A quantum dot of 17 unit cubes in three layers

Layer 1:
· · · · ·
· · · · ·
A · · · ·
B · · · ·

Layer 2:
· · · · ·
C · D E ·
F G · · ·
· · · · ·

Layer 3:
· · · H I
· J K L ·
M N O P Q
· · · · ·

Layers are stacked along z, with x to the right and y up the page. Bound the lowest eigenvalue λ of the continuum −∇² in the union of A to Q, with ψ = 0 on its surface. Then bound the probabilities of some well-occupied cubes.

Bounds, including those on probabilities, are rounded outwards (lower ones down, upper ones up). Gaps and the probabilities' ranges come from the printed bounds.

Enlarging the dot lowers λ, so the enclosing 5×4×3 box gives λ ≥ π²(1/25 + 1/16 + 1/9) ≥ 2.108. The ball of the same volume 17, with a radius just under 1.5951, lies lower too (Faber–Krahn), so λ ≥ π²/1.5951² ≥ 3.879. Along a wall-to-wall chord of length ℓ, the kinetic energy is at least π²/ℓ² per unit probability. Summed over the axis-parallel chords through a point, 1/ℓ² is 1/9 + 1/9 + 1/4 = 17/36 in L; 1/25 + 1/4 + 1/4 = 27/50 in N; 1/9 + 1/4 + 1/4 = 11/18 in F and K; 1/25 + 1/9 + 1 = 259/225 in M and P; 1/25 + 1/4 + 1 = 129/100 in O; 1/9 + 1/4 + 1 = 49/36 in A, H and J; and no less in B, C, D, E, G, I and Q. So λ ≥ 17π²/36 ≥ 4.660.

A plane section, which costs at least its own lowest level (certified separately), can replace two of the chords. Each cube then pays for its section and for the chord normal to it.

normal | sections and their lower bounds | a cheapest cube | λ ≥
x | ABCFM 7.68; EHLP 8.10; DKO, GJN 9.58; I, Q 19.73 | M: 7.68 + π²/25 | 8.07
y | AFGMNOPQ 4.48; DEJKL 4.69; HI 12.33; B, C 19.73 | P: 4.48 + π²/9 | 5.57
z | HIJKLMNOPQ 3.34; CFG 9.58; AB, DE 12.33 | M: 3.34 + π²/9 | 4.43

The inscribed 3×2×1 box JKLNOP gives λ ≤ 49π²/36 ≤ 13.44. A better trial state mixes the normalized ground states of four boxes, each extended by zero: u₁ on JKLNOP (3×2×1, level 13.44), u₂ on DEKL (2×1×2, level 14.81), u₃ on FGMN (2×1×2, level 14.81) and u₄ on HLP (1×3×1, level 20.84). Where they overlap, (∫uᵢuⱼ, ∫∇uᵢ·∇uⱼ) is (0.291, 1.77) for u₁u₂; (0.0671, 0.0973) for u₁u₃; (0.290, 3.51) for u₁u₄; (0.258, 1.56) for u₂u₄. These are rounded to the safe side, and ψ = 10u₁ + 7u₂ + 3u₃ + u₄ has ∫ψ² ≥ 213.178 and ∫|∇ψ|² ≤ 2569.498, so λ ≤ 12.06.

Hersch's method gives each shared face its own number p, and adds p∫ψ² over that face to the energy on one side and −p∫ψ² on the other, which changes nothing in total. Each cube then separates into intervals with these Robin coefficients at their ends (∞ at walls), and λ is at least the lowest cube's level. The table gives each interval's two coefficients and its ground state, with rounded constants and coordinates measured within the cube, and adds up the exact levels, each rounded down.

cube | x ends: ground state | y | z | level ≥
A | (∞, ∞): sin(πx) | (3.1, ∞): sin(2.47(1−y)) | (∞, −2.4): sinh(2.36z) | 9.86 + 6.09 − 5.56 = 10.39
B | (∞, ∞): sin(πx) | (∞, −3.1): sinh(3.09y) | (∞, ∞): sin(πz) | 9.86 − 9.54 + 9.86 = 10.18
C | (∞, ∞): sin(πx) | (−3.1, ∞): sinh(3.09(1−y)) | (∞, ∞): sin(πz) | 9.86 − 9.54 + 9.86 = 10.18
D | (∞, 0.3): sin(1.74x) | (∞, ∞): sin(πy) | (∞, −1.8): sinh(1.68z) | 3.03 + 9.86 − 2.82 = 10.07
E | (−0.3, ∞): sin(1.35(1−x)) | (∞, ∞): sin(πy) | (∞, −1.5): sinh(1.29z) | 1.82 + 9.86 − 1.66 = 10.02
F | (∞, −0.2): sin(1.43x) | (∞, 3.1): sin(2.47y) | (2.4, 0.4): sin(1.35z + 0.51) | 2.05 + 6.09 + 1.81 = 9.95
G | (0.2, ∞): sin(1.69(1−x)) | (∞, ∞): sin(πy) | (∞, −1.8): sinh(1.68z) | 2.85 + 9.86 − 2.82 = 9.89
H | (∞, 3.1): sin(2.47x) | (−2.4, ∞): sinh(2.36(1−y)) | (∞, ∞): sin(πz) | 6.09 − 5.56 + 9.86 = 10.39
I | (−3.1, ∞): sinh(3.09(1−x)) | (∞, ∞): sin(πy) | (∞, ∞): sin(πz) | −9.54 + 9.86 + 9.86 = 10.18
J | (∞, −1): x | (−0.9, ∞): sin(0.542(1−y)) | (∞, ∞): sin(πz) | 0.29 + 9.86 = 10.15
K | (1, −0.1): cos(0.781x − 0.91) | (1.1, ∞): sin(2.06(1−y)) | (1.8, ∞): sin(2.25(1−z)) | 0.60 + 4.24 + 5.04 = 9.88
L | (0.1, ∞): sin(1.63(1−x)) | (1.2, 2.4): cos(1.62y − 0.64) | (1.5, ∞): sin(2.17(1−z)) | 2.66 + 2.61 + 4.72 = 9.99
M | (∞, −1.4): sinh(1.14x) | (∞, ∞): sin(πy) | (−0.4, ∞): sin(1.26(1−z)) | −1.31 + 9.86 + 1.59 = 10.14
N | (1.4, 0): cos(0.967(1−x)) | (∞, 0.9): sin(1.99y) | (1.8, ∞): sin(2.25(1−z)) | 0.93 + 3.97 + 5.04 = 9.94
O | (0, 0.4): cos(0.593x) | (∞, −1.1): sinh(0.553y) | (∞, ∞): sin(πz) | 0.35 − 0.31 + 9.86 = 9.90
P | (−0.4, 3.1): sin(0.866(1−x) + 0.27) | (∞, −1.2): sinh(0.790y) | (∞, ∞): sin(πz) | 0.74 − 0.63 + 9.86 = 9.97
Q | (−3.1, ∞): sinh(3.09(1−x)) | (∞, ∞): sin(πy) | (∞, ∞): sin(πz) | −9.54 + 9.86 + 9.86 = 10.18

Hence λ ≥ 9.88, set by K, which beats the planes' 8.07. Subdividing tightens this. Each row below uses the optimal p on its grid for the lower bound, and Rayleigh–Ritz with piecewise triquadratic functions for the upper one. Graded parts grow as 1:3:5 from both ends.

parts per side | numbers p | functions | lower | upper | gap/upper | time
1 | 20 | 41 | 9.98 | 11.38 | 12% | 10 ms
2 equal | 284 | 651 | 10.34 | 11.17 | 7.4% | 50 ms
4 equal | 2768 | 6839 | 10.68 | 11.08 | 3.6% | 0.5 s
4 graded | 2768 | 6839 | 10.78 | 11.05 | 2.4% | 0.5 s
6 graded | 9900 | 25091 | 10.89 | 11.04 | 1.4% | 3.8 s

Add a potential ±v where the ground state has probability P. As a trial state it gives λ(±v) ≤ λ ± vP, so with λ ≤ 11.04, Hersch's lower bounds on λ(+v) and λ(−v) confine P.

place | v | λ(+v) ≥ | λ(−v) ≥ | proved range of P | best trial state
K | 5 | 11.92 | 8.69 | 17.6% to 47.0% | 32.6%
L | 2 | 11.15 | 10.21 | 5.5% to 41.5% | 23.5%
O | 5 | 11.23 | 9.80 | 3.8% to 24.8% | 12.8%